Two-sided bounds on the π ionization energies of cyanuric chloride

Cyanuric chloride, C₃Cl₃N₃, has the SMILES Clc1nc(Cl)nc(Cl)n1, whose order numbers its heavy atoms. It is held planar, with these (y, z) in Å and their images under y → −y: Cl1 (−2.59, 1.49), C2 (−1.11, 0.64), N3 (−1.19, −0.69), C4 (0, −1.28), Cl5 (0, −2.99), N9 (0, 1.37). Ĥ is the Coulomb Hamiltonian of 12 π electrons (78 more are frozen) in 9 orbitals: π₁² π₂² π₃² π₄² π₅² π₆² of Hartree–Fock (RHF) in cc-pVDZ, and the 3 virtual π combinations closest to the STO-3G space. Its rounded integrals define a finite-basis problem, not the continuum one. Energies are in eV, with totals counted from E(RHF) = −1655.469 Eh. The Fock levels are π₁ −18.60, π₂ −15.28 (28% each on Cl1 and Cl8), π₃ −15.27 (36% on Cl5), π₄ −13.21, π₅ −12.02 (32% on N9), π₆ −12.01 (25% each on N3 and N6), π₇ 3.53 (31% each on C2 and C7), π₈ 3.59 (42% on C4) and π₉ 9.56. Percentages are uncertified weights of orbitals on atoms and, below, of vectors in excitations i → a of the RHF determinant (only the largest are listed).

ψ is the lowest of 1292 ¹A₁ states (in C₂v). Bound the vertical ionization energies I₁ ≤ I₂ ≤ …, counted within each symmetry, to ²A₂ and ²B₁ states of C₃Cl₃N₃⁺ in the same orbitals, with trial spaces of up to n + 1 holes and n particles (1h, 2h1p, …) and sharp floors under higher levels. Bounds are rounded outwards. Widths are taken from the printed bounds; other table entries, intermediate steps and diagnostics use unrounded values.

As exceptions, the intervals for I + ε and comparisons between bounds come from the printed numbers. In the tables, the Ritz value θ₁ is an upper bound, and so is rounded up.

A converged Temple bound fixes ψ's energy at −1.8776. Counted from there, Ritz values θ_j are upper bounds on I_j. Let W be the Gram matrix of their residuals, with W₁₁ = σ₁². Let β_m be level m + 1, rounded down after an untimed diagonalization and proved by a Cholesky factorization, so that I_(m+1) ≥ β_m. If θ_m < β_m, the eigenvalues of the m×m matrix θ_j δ_jk − W_jk/√((β_m − θ_j)(β_m − θ_k)) are lower bounds on I₁ to I_m (Lehmann; Temple for m = 1).

²A₂ has 3000 states, beginning with 87% π₆ hole, 82% π₂ hole, 41% π₅ π₆ → π₈ and 25% π₅ π₆ → π₈, and β₁ = 14.60, β₂ = 17.65 and β₃ = 18.72. The bare π₆ hole has θ = 12.006 + 1.878, and 30% of its variance is from 2h1p terms; its largest part is 5.5% π₁ π₅ π₆ → π₈ π₉. At 3h2p, θ₁ = 11.632, θ₂ = 14.807, W₁₁ = 5.330, W₂₂ = 6.765 and |W₁₂| = 0.5239. Temple gives I₁ ≥ 11.632 − 5.330/(14.60 − 11.632) ≈ 9.83. For m = 2 the diagonal is 11.632 − 5.330/6.018 = 10.75 and 14.807 − 6.765/2.843 = 12.43, and the coupling 0.5239/√(6.018×2.843) = 0.127, so I₁ ≥ 10.73 and I₂ ≥ 12.43.
space | size | ms | θ₁ | σ₁ | I₁ ≥ (m = 1) | I₁ ≥ (m = 2) | I₁ ≥ (m = 3) | I₂ without β₁
1h | 2 | 13 | 13.89 | 6.86 | −51.90 | −77.02 | – | [1.41, 17.16]
2h1p | 54 | 20 | 12.87 | 5.74 | −6.10 | −12.28 | – | [6.25, 16.30]
3h2p | 396 | 28 | 11.64 | 2.31 | 9.83 | 10.73 | −136 | [12.43, 14.81]
4h3p | 1292 | 260 | 11.54 | 1.40 | 10.89 | 11.18 | 11.23 | [13.96, 14.67]
5h4p | 2358 | 1300 | 11.493 | 0.307 | 11.462 | 11.477 | 11.479 | [14.564, 14.606]
6h5p | 2898 | 2300 | 11.4914 | 0.142 | 11.4848 | 11.4880 | 11.4885 | [14.5934, 14.6033]
At 6h5p, m = 3 is 2.3 times as tight as Temple. At 3h2p, m = 3 is 82 times looser than Temple.

²B₁ has 3048 states, beginning with 87% π₅ hole, 86% π₄ hole, 82% π₃ hole and 57% π₁ hole, and β₁ = 12.64, β₂ = 14.59 and β₃ = 16.60. The bare π₅ hole has θ = 12.024 + 1.878, and 30% of its variance is from 2h1p terms; its largest part is 5.5% π₁ π₅ π₆ → π₇ π₉. At 3h2p, Temple gives I₁ ≥ 11.651 − 2.309²/(12.64 − 11.651) > 6.25.
space | size | ms | θ₁ | σ₁ | I₁ ≥ (m = 1) | I₁ ≥ (m = 2) | I₁ ≥ (m = 3) | I₂ without β₁ | I₃ without β₂
1h | 4 | 18 | 13.91 | 6.87 | – | – | – | ≤ 15.09 | ≤ 17.15
2h1p | 60 | 17 | 12.89 | 5.75 | – | −194 | −103 | [−3.77, 14.40] | [4.25, 16.28]
3h2p | 408 | 25 | 11.66 | 2.31 | 6.25 | 9.28 | 10.51 | [11.12, 12.81] | [11.15, 14.80]
4h3p | 1312 | 230 | 11.56 | 1.41 | 9.72 | 10.89 | 11.10 | [11.90, 12.72] | [13.26, 14.67]
5h4p | 2388 | 1400 | 11.512 | 0.307 | 11.428 | 11.481 | 11.493 | [12.612, 12.642] | [14.519, 14.600]
6h5p | 2940 | 2300 | 11.5106 | 0.144 | 11.4922 | 11.5038 | 11.5064 | [12.629, 12.641] | [14.577, 14.598]
At 3h2p, m = 3 is 4.7 times as tight as Temple.

The best bounds, including those from β, compare with Koopmans' theorem (ε is the Fock level, as rounded) as follows, for the distinct tabulated levels enclosed to within 2 eV:
state | largest part | I | width/I | Koopmans' −ε | I + ε
1 ²A₂ | 87% π₆ hole | [11.4885, 11.4914] | 0.025% | 12.01 | [−0.5215, −0.5186]
1 ²B₁ | 87% π₅ hole | [11.5064, 11.5106] | 0.036% | 12.02 | [−0.5136, −0.5094]
2 ²B₁ | 86% π₄ hole | [12.64, 12.641] | 0.0079% | 13.21 | [−0.570, −0.569]
3 ²B₁ | 82% π₃ hole | [14.59, 14.598] | 0.055% | 15.27 | [−0.680, −0.672]
2 ²A₂ | 82% π₂ hole | [14.60, 14.6033] | 0.023% | 15.28 | [−0.6800, −0.6767]